Squares of differential operators for a quartic dispersion

(a) On the line, with p = −i d/dx, let H = p⁴ + px²p + (1/2)x⁴ − 6x². Enclose E₀, the infimum of ⟨H⟩.
(b) As in (a), with H = p⁴ + 2px²p + (1/2)x⁴ − 6x².
(c) As in (a), with H = p⁴ + 3px²p + (1/2)x⁴ − 6x².

Bounds are rounded outwards (lower ones down, upper ones up). Gaps and percentages come from the rounded numbers as printed.

(a) H is real, so take ψ real. Products are reduced by parts: ∫fψψ′ = −½∫f′ψ², ∫fψ′ψ″ = −½∫f′ψ′² and ∫fψψ″ = ∫(½f″ψ² − fψ′²).

The squares
  ‖ψ″ − (1/2)x²ψ + (91/30)ψ‖² = ⟨p⁴ + px²p − (91/15)p² + (1/4)x⁴ − (91/30)x² + 7381/900⟩
  (1/4)‖x²ψ − (91/15)ψ‖² = ⟨(1/4)x⁴ − (91/30)x² + 8281/900⟩
  (91/15)‖ψ′ + (8/91)xψ‖² = ⟨(91/15)p² + (64/1365)x² − 8/15⟩
  (9/455)‖xψ‖² = ⟨(9/455)x²⟩
add up to ⟨H + 7591/450⟩, so E₀ ≥ −7591/450 > −16.87.

Mixing xψ′ into the squares does better:
  ‖ψ″ + (1/4)x²ψ + (2/3)xψ′ − (1/3)ψ‖² = ⟨p⁴ − (1/18)px²p + (1/16)x⁴ − (2/3)x² + 5/6⟩
  (7/16)‖x²ψ + (32/21)xψ′ − (80/21)ψ‖² = ⟨(64/63)px²p + (7/16)x⁴ − (16/3)x² + 80/9⟩
  (5/126)‖xψ′ + (3/10)ψ‖² = ⟨(5/126)px²p − 1/120⟩
These add up to ⟨H + 3497/360⟩, so E₀ ≥ −3497/360 > −9.72.

The state e^(−x²/4) has ⟨p⁴⟩ = 3/16, ⟨px²p⟩ = 3/4, ⟨x⁴⟩ = 3 and ⟨x²⟩ = 1, so E₀ ≤ 3/16 + 3/4 + 3/2 − 6 = −57/16 < −3.56.

The state (1 + 7x²/2)e^(−x²/4) has ⟨p⁴⟩ = 2553/2864, ⟨px²p⟩ = 1713/716, ⟨x⁴⟩ = 5577/179 and ⟨x²⟩ = 823/179, so E₀ ≤ 2553/2864 + 1713/716 + 5577/358 − 4938/179 = −24987/2864 < −8.72.

So −9.72 ≤ E₀ ≤ −8.72, a gap of 12% of the height above the least value of H's Weyl symbol (8.18). Numerically (uncertified) E₀ ≈ −9.321. On the same scale the lower bounds −16.87 and −9.72 miss it by 92% and 4.9%, and the upper bounds −3.56 and −8.72 by 70% and 7.3%.

(b) The squares
  ‖ψ″ − (7/10)x²ψ + (17/4)ψ‖² = ⟨p⁴ + (7/5)px²p − (17/2)p² + (49/100)x⁴ − (119/20)x² + 1333/80⟩
  (1/100)‖x²ψ − (15/2)ψ‖² = ⟨(1/100)x⁴ − (3/20)x² + 9/16⟩
  (3/5)‖xψ′‖² = ⟨(3/5)px²p⟩
  (17/2)‖ψ′ + (3/34)xψ‖² = ⟨(17/2)p² + (9/136)x² − 3/4⟩
  (23/680)‖xψ‖² = ⟨(23/680)x²⟩
add up to ⟨H + 659/40⟩, so E₀ ≥ −659/40 > −16.48.

Mixing xψ′ into the squares does better:
  ‖ψ″ + (5/12)x²ψ + (7/6)xψ′ − (7/12)ψ‖² = ⟨p⁴ + (19/36)px²p + (25/144)x⁴ − (35/18)x² + 89/48⟩
  (47/144)‖x²ψ + (98/47)xψ′ − (145/47)ψ‖² = ⟨(2401/1692)px²p + (47/144)x⁴ − (73/18)x² + 3915/752⟩
  (5/94)‖xψ′ + (17/30)ψ‖² = ⟨(5/94)px²p − 221/16920⟩
These add up to ⟨H + 2537/360⟩, so E₀ ≥ −2537/360 > −7.05.

The state e^(−x²/8) has ⟨p⁴⟩ = 3/64, ⟨px²p⟩ = 3/4, ⟨x⁴⟩ = 12 and ⟨x²⟩ = 2, so E₀ ≤ 3/64 + 3/2 + 6 − 12 = −285/64 < −4.45.

The state (1 + 3x²/2)e^(−x²/4) has ⟨p⁴⟩ = 417/688, ⟨px²p⟩ = 345/172, ⟨x⁴⟩ = 1137/43 and ⟨x²⟩ = 175/43, so E₀ ≤ 417/688 + 345/86 + 1137/86 − 1050/43 = −4527/688 < −6.57.

So −7.05 ≤ E₀ ≤ −6.57, a gap of 4.8% of the height above the least value of H's Weyl symbol (10.1). Numerically (uncertified) E₀ ≈ −6.910. On the same scale the lower bounds −16.48 and −7.05 miss it by 95% and 1.4%, and the upper bounds −4.45 and −6.57 by 24% and 3.4%.

(c) The squares
  ‖ψ″ − (7/10)x²ψ + (17/4)ψ‖² = ⟨p⁴ + (7/5)px²p − (17/2)p² + (49/100)x⁴ − (119/20)x² + 1333/80⟩
  (1/100)‖x²ψ − (15/2)ψ‖² = ⟨(1/100)x⁴ − (3/20)x² + 9/16⟩
  (8/5)‖xψ′‖² = ⟨(8/5)px²p⟩
  (17/2)‖ψ′ + (3/34)xψ‖² = ⟨(17/2)p² + (9/136)x² − 3/4⟩
  (23/680)‖xψ‖² = ⟨(23/680)x²⟩
add up to ⟨H + 659/40⟩, so E₀ ≥ −659/40 > −16.48.

Mixing xψ′ into the squares does better:
  ‖ψ″ + (7/10)x²ψ + (31/15)xψ′ − (31/30)ψ‖² = ⟨p⁴ + (646/225)px²p + (49/100)x⁴ − (434/75)x² + 1381/300⟩
  (1/100)‖x²ψ + 2xψ′ − (23/3)ψ‖² = ⟨(1/25)px²p + (1/100)x⁴ − (16/75)x² + 667/900⟩
  (4/45)‖xψ′ − (1/8)ψ‖² = ⟨(4/45)px²p + 1/80⟩
These add up to ⟨H + 3857/720⟩, so E₀ ≥ −3857/720 > −5.36.

The state e^(−x²/8) has ⟨p⁴⟩ = 3/64, ⟨px²p⟩ = 3/4, ⟨x⁴⟩ = 12 and ⟨x²⟩ = 2, so E₀ ≤ 3/64 + 9/4 + 6 − 12 = −237/64 < −3.70.

The state (1 + x²)e^(−x²/4) has ⟨p⁴⟩ = 7/16, ⟨px²p⟩ = 7/4, ⟨x⁴⟩ = 23 and ⟨x²⟩ = 11/3, so E₀ ≤ 7/16 + 21/4 + 23/2 − 22 = −77/16 < −4.81.

So −5.36 ≤ E₀ ≤ −4.81, a gap of 4.7% of the height above the least value of H's Weyl symbol (11.6). Numerically (uncertified) E₀ ≈ −4.945. On the same scale the lower bounds −16.48 and −5.36 miss it by 99% and 3.6%, and the upper bounds −3.70 and −4.81 by 11% and 1.2%.